Ising model on the honeycomb lattice, with J₁, J₂, J₄, J₅, J₆ and J₇

The infinite honeycomb lattice consists of the integer points (x, y) with x − y not divisible by 3, with metric R² = x² + xy + y². Each site has a spin σ = ±1, and H = Σ J σᵢσⱼ, counting each pair once, with couplings labelled by symmetry class.

class | R² | example | pairs per site
1 | 1 | (1,0) to (0,1) | 3/2
2 | 3 | (2,0) to (0,1) | 3
4 | 7 | (−2,0) to (0,1) | 3
5 | 9 | (−2,0) to (1,0) | 3
6 | 12 | (−2,0) to (0,2) | 3
7 | 13 | (4,0) to (0,1) | 3

Bound the ground-state energy per site, E₀, for (J₁, J₂, J₄, J₅, J₆, J₇) = (6, 1, −1, −1, 1, 1), (8, 1, −2, −1, 1, −1), (−4, 1, −1, 1, 1, −1) and (12, 12, 7, 11, 8, −10).

With spatial averages C = ⟨σᵢσⱼ⟩, the energy per site is E = (3/2)J₁C₁ + 3J₂C₂ + 3J₄C₄ + 3J₅C₅ + 3J₆C₆ + 3J₇C₇. An inequality that holds in every state of a small cluster can be averaged over all the cluster's symmetry images. That makes it a linear constraint on these moments in any configuration, periodic or not. Below, a, b, c, … are the values on a cluster's sites, in order, and brackets give the classes of their pairs. Each step adds a constraint that the last optimum violates, and minimizes E again. The steps were picked from a wider search, with the final certificate known.

For (6, 1, −1, −1, 1, 1), E = 9C₁ + 3C₂ − 3C₄ − 3C₅ + 3C₆ + 3C₇. Term by term, E ≥ −24 at the moments (C₁, C₂, C₄, C₅, C₆, C₇) = (−1, −1, 1, 1, −1, −1).
On the triangle a (1,0), b (3,1), c (0,4) [ab in class 4; bc in 5; ac in 7], ⟨(a−b+c)²⟩ = 3 − 2C₄ − 2C₅ + 2C₇ ≥ 1, as the sum is odd, so L₁ = 1 − C₄ − C₅ + C₇ ≥ 0. It was −2 at the last optimum; now linear programming gives E ≥ −18 at (−1, −1, 1, 1, −1, 1).
On the triangle a (1,0), b (2,0), c (0,1) [ab, ac in 1; bc in 2], (a+b+c)² ≥ 1 gives L₂ = 1 + 2C₁ + C₂ ≥ 0. It was −2; now E ≥ −12 at (−1, 1, 1, 1, −1, 1).
On (2,−2), (−2,0), (0,2) [all pairs in class 6], (a+b+c)² ≥ 1 gives L₃ = 1 + 3C₆ ≥ 0. It was −2; now E ≥ −10 at (−1, 1, 1, 1, −1/3, 1).
On (−2,0), (1,0), (0,1) [bc in 1; ac in 4; ab in 5], (b+c−a)² ≥ 1 gives L₄ = 1 + C₁ − C₄ − C₅ ≥ 0. It was −2, but (−1, 1, 1, −1, −1/3, −1) still reaches −10.
On (4,0), (0,1), (0,2) [bc in 1; ac in 6; ab in 7], (a+b+c)² ≥ 1 gives L₅ = 1 + C₁ + C₆ + C₇ ≥ 0. It was −4/3; now E ≥ −8 at (−1/3, −1/3, 1, −1/3, −1/3, −1/3).
The certificate is E + 8 = (3/2)L₁ + 3L₂ + (1/2)L₃ + (3/2)L₄ + (3/2)L₅, in which no term is negative. From above, a search of periodic cells suggests σ = −1 only where 4x − y ≡ 1, 2, 4, 11 mod 12 (8-site cell). Per cell 8 of 12, 16 of 24, 8 of 24, 8 of 24, 16 of 24 and 16 of 24 pairs are antiparallel, and the moments are (−1/3, −1/3, 1/3, 1/3, −1/3, −1/3), so E₀ = −8.
Relative to the ordering energy (a uniformly random configuration’s energy minus this one’s), 8, the gap went 200%, 125%, 50%, 25%, 25%, 0, and dropping one constraint reopens it to 13% (L₁), 50% (L₂), 13% (L₃), 25% (L₄) or 25% (L₅). The simpler choice of σ = −1 only at (0,1), (0,2), (1,2), with periods (3,0), (0,3) (6-site √3×√3 cell) has moments (−1/9, −1/3, −1/9, 1, −1/3, −1/9), so the certificate's nonzero terms are L₂ = 4/9 and L₅ = 4/9, and it lies 3·(4/9) + (3/2)·(4/9) = 2 above the lower bound.

For (8, 1, −2, −1, 1, −1), E = 12C₁ + 3C₂ − 6C₄ − 3C₅ + 3C₆ − 3C₇. With L₁ to L₅, E ≥ −16 at (−1, 1, 1, −1, −1/3, 1).
On (1,−1), (−2,0), (0,2) [ab, ac in 4; bc in 6], (b+c−a)² ≥ 1 gives L₆ = 1 − 2C₄ + C₆ ≥ 0. It was −4/3; now E ≥ −14 at (−1, 1, 1/3, −1/3, −1/3, 1).
On (1,0), (4,0), (0,1) [ac in 1; ab in 5; bc in 7], (a−b+c)² ≥ 1 gives L₇ = 1 + C₁ − C₅ − C₇ ≥ 0. It was −2/3; now E ≥ −12 at (−1, 1, 1, −1, 1, 1).
On (0,−1), (1,0), (2,0) [bc in 1; ab in 2; ac in 4], (b+c−a)² ≥ 1 gives L₈ = 1 + C₁ − C₂ − C₄ ≥ 0. It was −2; now E ≥ −32/3 at (−5/9, 1/9, 1/3, 1/9, −1/3, 1/3).
On a (1,0), b (2,0), c (0,1), d (3,1), e (3,2) [ab, ac, de in 1; bc, bd in 2; ad, be in 4; cd in 5; ae in 6; ce in 7], ⟨(a+b+c−d−e)²⟩ = 5 + 6C₁ − 4C₄ − 2C₅ − 2C₆ − 2C₇ ≥ 1, so L₉ = 2 + 3C₁ − 2C₄ − C₅ − C₆ − C₇ ≥ 0. It was −4/9; now E ≥ −10 at (−1/3, −1/3, 1/3, 1/3, −1/3, 1/3).
On a (1,0), b (4,0), c (0,1), d (3,1), e (0,2) [ac, bd, ce in 1; ae in 2; ad, de in 4; ab, cd in 5; be in 6; bc in 7], ⟨(a−b+c−d+e)²⟩ = 5 + 6C₁ + 2C₂ − 4C₄ − 4C₅ − 2C₆ − 2C₇ ≥ 1, so L₁₀ = 2 + 3C₁ + C₂ − 2C₄ − 2C₅ − C₆ − C₇ ≥ 0. It was −2/3, but (−1/3, −1/3, 1/3, −1/3, −1/3, 1) still reaches −10.
On a (2,−2), b (3,−1), c (−1,0), d (0,1), e (1,2) [ab, cd, de in 2; ac, ad, bd, be in 4; ce in 6; ae, bc in 7], ⟨(c+d+e−a−b)²⟩ = 5 + 6C₂ − 8C₄ + 2C₆ − 4C₇ ≥ 1, so L₁₁ = 2 + 3C₂ − 4C₄ + C₆ − 2C₇ ≥ 0. It was −8/3; now E ≥ −19/2 at (−1/2, 0, 1/3, 0, −1/3, 1/6).
On a (0,−1), b (−1,0), c (1,0), d (2,0), e (−1,1), f (2,1), g (1,2), add these lines, whose means follow the arrows:
  ab + be + cd + df + fg → 5C₁
  ae + cf + dg − (ac + ce) → C₂
  −(ad + de + eg) → −3C₄
  −(bd + ef) → −2C₅
  −(af + bg) → −2C₆
  −(ag + bf) → −2C₇
  cg − bc → 0, in a further class 3, with R² = 4
Over 2⁷ states the least sum is −3, so L₁₂ = 3 + 5C₁ + C₂ − 3C₄ − 2C₅ − 2C₆ − 2C₇ ≥ 0. It was −1/6; now E ≥ −28/3 at (−5/9, 1/9, 1/3, 1/9, −1/3, −1/9).
The certificate is E + 28/3 = 2L₂ + (11/6)L₃ + (1/2)L₆ + (1/2)L₈ + (3/2)L₁₂. Take σ = −1 only at (0,−1), (2,0), (−1,1), (0,1), (1,2), (1,3), with periods (3,−3), (3,3) (12-site cell). Per cell 14 of 18, 16 of 36, 12 of 36, 24 of 36, 24 of 36 and 12 of 36 pairs are antiparallel, and the moments are (−5/9, 1/9, 1/3, −1/3, −1/3, 1/3), so E₀ = −28/3.
Relative to the ordering energy, 28/3, the gap went 71%, 50%, 29%, 14%, 7.1%, 7.1%, 1.8%, 0, and dropping one constraint reopens it to 26% (L₂), 18% (L₃), 1.8% (L₆) or 1.8% (L₁₂). Dropping just L₈ costs nothing. The simpler choice of σ = −1 only where x − y ≡ 1, 4, 8, 11 mod 12 (8-site cell) has moments (−2/3, 1/3, 0, −1/3, −1/3, 2/3), so the certificate's nonzero term is L₆ = 2/3, and it lies (1/2)·(2/3) = 1/3 above the lower bound.

For (−4, 1, −1, 1, 1, −1), E = −6C₁ + 3C₂ − 3C₄ + 3C₅ + 3C₆ − 3C₇. With L₁ to L₁₂, E ≥ −27/2 at (1, −1, −5/6, −1, −1/3, 1).
On the sites of L₂, (b+c−a)² ≥ 1 gives L₁₃ = 1 − 2C₁ + C₂ ≥ 0. It was −2; now E ≥ −11 at (1, 1, 1/3, −1, −1/3, 1).
On the sites of L₄, (a+b−c)² ≥ 1 gives L₁₄ = 1 − C₁ − C₄ + C₅ ≥ 0. It was −4/3; now E ≥ −9 at (1/3, −1/3, −1/3, −1, −1/3, 1).
On (1,−1), (4,0), (0,1) [ac in 2; ab, bc in 7], (a−b+c)² ≥ 1 gives L₁₅ = 1 + C₂ − 2C₇ ≥ 0. It was −4/3; now E ≥ −7 at (1, 1, 1/3, 1/3, −1/3, 1).
On a (1,0), b (2,0), c (0,1), d (3,1), e (3,2), f (−1,3), g (2,3), k (−1,4), l (0,4) [ab, ac, de, eg, fk, kl in 1; bc, bd, cf, dg, fl, gl in 2; ad, af, be, ck, el, gk in 4; bf, bg, cd, cl, dl, fg in 5; ae, ak, bl, cg, df, ek in 6; ag, al, bk, ce, dk, ef in 7], ⟨(b+c+d+f+g+l−a−e−k)²⟩ = 9 − 12C₁ + 12C₂ − 12C₄ + 12C₅ + 12C₆ − 12C₇ ≥ 1, so L₁₆ = 2 − 3C₁ + 3C₂ − 3C₄ + 3C₅ + 3C₆ − 3C₇ ≥ 0. It was −2; now E ≥ −5 at (1, 1, 2/3, 2/3, 1/3, 1).
On a (2,−2), b (1,−1), c (1,0), d (4,0), e (0,1), f (2,1), g (3,1), k (0,2), l (1,2), add:
  −(bc + ce + ek + fg + fl + kl) − 2(ab + dg) → −10C₁
  ac + ck + df + fk → 4C₂
  −(bf + bk + cg + gk) → −4C₄
  af + bl + cd + eg → 4C₅
  ad + ak + bg + dk → 4C₆
  −(ag + al + bd + de) → −4C₇
Over 2⁹ states the least sum is −6, so L₁₇ = 3 − 5C₁ + 2C₂ − 2C₄ + 2C₅ + 2C₆ − 2C₇ ≥ 0. It was −4/3; now E ≥ −11/3 at (5/9, 1/9, 17/27, 5/27, 7/27, 1/27).
The certificate is E + 11/3 = (1/3)L₁₆ + L₁₇. Take σ = −1 only at (0,−1), (1,−1), (3,−1), (4,−1), (−1,0), (1,0), (2,0), (4,0), (−1,1), (0,1), (−1,4), (0,4), with periods (6,0), (0,6) (24-site 2√3×2√3 cell). Per cell 8 of 36, 32 of 72, 44 of 72, 48 of 72, 48 of 72 and 44 of 72 pairs are antiparallel, and the moments are (5/9, 1/9, −2/9, −1/3, −1/3, −2/9), so E₀ = −11/3.
Relative to the ordering energy, 11/3, the gap went 268%, 200%, 145%, 91%, 36%, 0, and dropping one constraint reopens it to 31% (L₁₆) or 36% (L₁₇). The simpler choice of σ = +1 only where 4x − y ≡ 1, 2, 7, 8, 13, 17 mod 21 (14-site √7×√7 cell) has moments (3/7, −1/7, −5/21, −1/7, −1/7, 1/21), so the certificate's nonzero term is L₁₇ = 8/21, and it lies 8/21 above the lower bound.

For (12, 12, 7, 11, 8, −10), E = 18C₁ + 36C₂ + 21C₄ + 33C₅ + 24C₆ − 30C₇. With L₁ to L₁₇, E ≥ −90 at (−1/3, −1/3, −1, −1, −1/3, 1/3).
On (0,1), (3,1), (0,4) [all pairs in class 5], (a+b+c)² ≥ 1 gives L₁₈ = 1 + 3C₅ ≥ 0. It was −2; now E ≥ −76 at (0, −1, −1, −1/3, −1/3, 0).
On the sites of L₆, (a+b+c)² ≥ 1 gives L₁₉ = 1 + 2C₄ + C₆ ≥ 0. It was −4/3; now E ≥ −56 at (0, −1, −5/9, −1/3, 1/9, 0).
On (2,0), (0,1), (1,2) [all pairs in class 2], (a+b+c)² ≥ 1 gives L₂₀ = 1 + 3C₂ ≥ 0. It was −2; now E ≥ −54 at (−1/3, −1/3, −1/3, −1/3, −1/3, 1/3).
On a (4,−3), b (2,−2), c (3,−2), d (0,−1), e (1,−1), f (3,−1), g (−2,0), k (−1,0), l (2,0), m (−1,1), o (0,1), p (2,1), r (0,2), s (1,2), t (1,3), add:
  4(ac + be + de + fl + gk + lp + mo + or + st) + 2(bc + cf + dk + km + ps + rs) → 48C₁
  6(bd + fp + mr) + 2(ab + af + bf + ce + cl + dg + dm + ek + gm + ko + ls + os + pr + pt + rt) → 48C₂
  4(bk + cd + cp + fs + kr + ms) + 2(ae + al + bo + dl + eg + ep + er + fo + go + lm + lt + ot) → 48C₄
  3(bm + bp + df + dr + fr + mp) → 18C₅
  6(br + dp + fm) + 4(ad + ap + bg + ft + gr + mt) → 42C₆
Over 2¹⁵ states the least sum is −36, so L₂₁ = 6 + 8C₁ + 8C₂ + 8C₄ + 3C₅ + 7C₆ ≥ 0. It was −16/3; now E ≥ −122/3 at (−1/9, 1/9, −1/3, −1/3, −1/3, 5/9).
On a cluster of 16 sites, optimized weights (not listed), checked on all 2¹⁶ states, give L₂₂ = 53 + 58C₁ + 59C₂ + 74C₄ + 27C₅ + 71C₆ − 2C₇ ≥ 0. It was −16/3; now E ≥ −119/3 at (−4/9, 1/9, 0, −1/3, −1/3, 5/9).
The certificate is E + 119/3 = (15/64)L₃ + (221/16)L₁₅ + (2/3)L₁₆ + (1441/192)L₁₈ + (73/64)L₂₁ + (3/16)L₂₂. Take σ = −1 only where 2x + 7y ≡ 1, 2, 4, 5, 8, 11, 14, 17, 25, 28, 31, 34 mod 36 (24-site cell). Per cell 26 of 36, 32 of 72, 36 of 72, 48 of 72, 48 of 72 and 16 of 72 pairs are antiparallel, which matches the optimum, so E₀ = −119/3.
Relative to the ordering energy, 119/3, the gap went 127%, 92%, 41%, 36%, 2.5%, 0, and dropping one constraint reopens it to 0.19% (L₃), 44% (L₁₅), 3.4% (L₁₆), 37% (L₁₈), 1.7% (L₂₁) or 2.5% (L₂₂). The simpler choice of σ = −1 only where x − y ≡ 1, 4, 8, 11 mod 12 (8-site cell) has moments (−2/3, 1/3, 0, −1/3, −1/3, 2/3), so the certificate's nonzero term is L₁₆ = 1, and it lies (2/3)·1 = 2/3 above the lower bound.

The searches whose results were kept took 2 s.